A strict-correlation bound on the ground state of five electrons hopping on 6 sites of a simple cubic lattice

A finite lattice model has five spin-½ electrons, at most two per site. The sites are A (1,0,0), B (0,0,1), C (1,0,1), D (2,0,1), E (3,0,1), F (1,0,2). The Coulomb pair energy 36/r is rounded to w = 36, 25, 18, 16, 12 at squared distances r² = 1, 2, 4, 5, 9. A pair on one site has w = 110. An attraction −w to each of A and C (−110 on the site itself) gives the rounded site energies v = A −146, B −61, C −146, D −61, E −34, F −54. With n_i counting the particles on site i, the Hamiltonian is Ĥ = T + Σ v_i n_i + W, where W is the total repulsion and T hops with amplitude −t = −3 along the bonds AC, BC, CD, CF, DE. E₀ is its lowest eigenvalue.

Bounds are rounded outwards (lower ones down, upper ones up). Gaps come from the printed numbers.

The pair energies are
    A   B   C   D   E   F
A 110  25  36  25  16  18
B     110  36  18  12  25
C         110  36  18  36
D             110  36  25
E                 110  16
F                     110

Upper bounds. Without hopping, the best configuration (list of occupied sites) is AACEF, with repulsion 110 + 36 + 16 + 18 + 36 + 16 + 18 + 18 + 36 + 16 = 320 and site energy −526, so E₀ ≤ −206. A trial vector from diagonalizing 300 states of least |S_z| gives E₀ ≤ −208.68, with ⟨n⟩ = A 1.94, B 0.13, C 1.07, D 0.03, E 0.97, F 0.86. Gaps are relative to the 2.68 that hopping gains.

Lower bounds. For any potential u, Ĥ = (T + Σ (v_i + u_i) n_i) + (W − Σ u_i n_i). The first part describes free fermions, and is at least the sum of its lowest filled levels, which are rounded down here. The second is classical, and is at least its minimum over the 126 configurations.
1. Take u = 0. The filled levels sum to −2·149.16 − 2·143.16 − 61.26 = −645.90. The classical minimum is 216, at ABDEF. So E₀ ≥ −429.90 (gap 8254%).
2. Take u = −v, which leaves bare hopping. The filled levels sum to −2·6.23 − 2·2.51 + 0.00 = −17.48. The classical minimum is 320 − 526 = −206, at AACEF. So E₀ ≥ −223.48 (gap 552%).
3. Take the mean field of the trial occupations, Σ_{j≠i} w_ij ⟨n_j⟩ + 55⟨n_i⟩, rounded and shifted: u = (60, 8, 63, 27, 0, 20). The filled levels sum to −2·88.03 − 2·81.64 − 52.71 = −392.05. The classical minimum is 238 − 151 = 87, at ABCEF. So E₀ ≥ −305.05 (gap 3596%).
4. Maximize over u, which is Kohn–Sham theory with the strictly correlated functional, and round: u = (110, 28, 112, 40, 0, 20). The filled levels sum to −2·39.79 − 2·35.22 − 34.63 = −184.65. The classical minimum is 320 − 352 = −32, at AACEF (tied with ABCDE and ABCEF). So E₀ ≥ −216.65 (gap 297%).

Before u is rounded, mixtures of the free ground states and of the classical minima share one density, A 1.73, B 0.27, C 1.00, D 0.08, E 1.00, F 0.92 (uncertified). The determinant of the filled levels is itself a trial state, with energy at most −178.8, which is worse than not hopping at all. The gap of 7.97 has two sources: the trial vector lies 5.52 above step 4's sum of levels and 2.45 above its classical minimum. Eight of the vector's likeliest configurations are
configuration | repulsion W | Σu | W − Σu above its minimum | probability
AACEF | 320 | 352 | 0 | 0.765
AABCE | 330 | 360 | 2 | 0.084
AACCE | 432 | 444 | 20 | 0.052
ABCEF | 238 | 270 | 0 | 0.035
ACCEF | 340 | 354 | 18 | 0.023
AACDF | 365 | 392 | 5 | 0.020
AABEF | 281 | 268 | 45 | 0.0077
ABCCE | 343 | 362 | 13 | 0.0032

Changing the hopping, with u optimized anew and each gap relative to that hopping's gain:
t | E₀ ≥, with u = 0 | E₀ ≥, best u | E₀ ≤ | gap
1 | −429.1 | −208.894 | −206.263 | 1000%
2 | −429.4 | −212.58 | −207.12 | 488%
3 | −429.9 | −216.65 | −208.68 | 297%
8 | −435.1 | −239.94 | −223.92 | 89%
20 | −462.9 | −305.45 | −274.32 | 46%
80 | −727.8 | −651.83 | −588.96 | 16%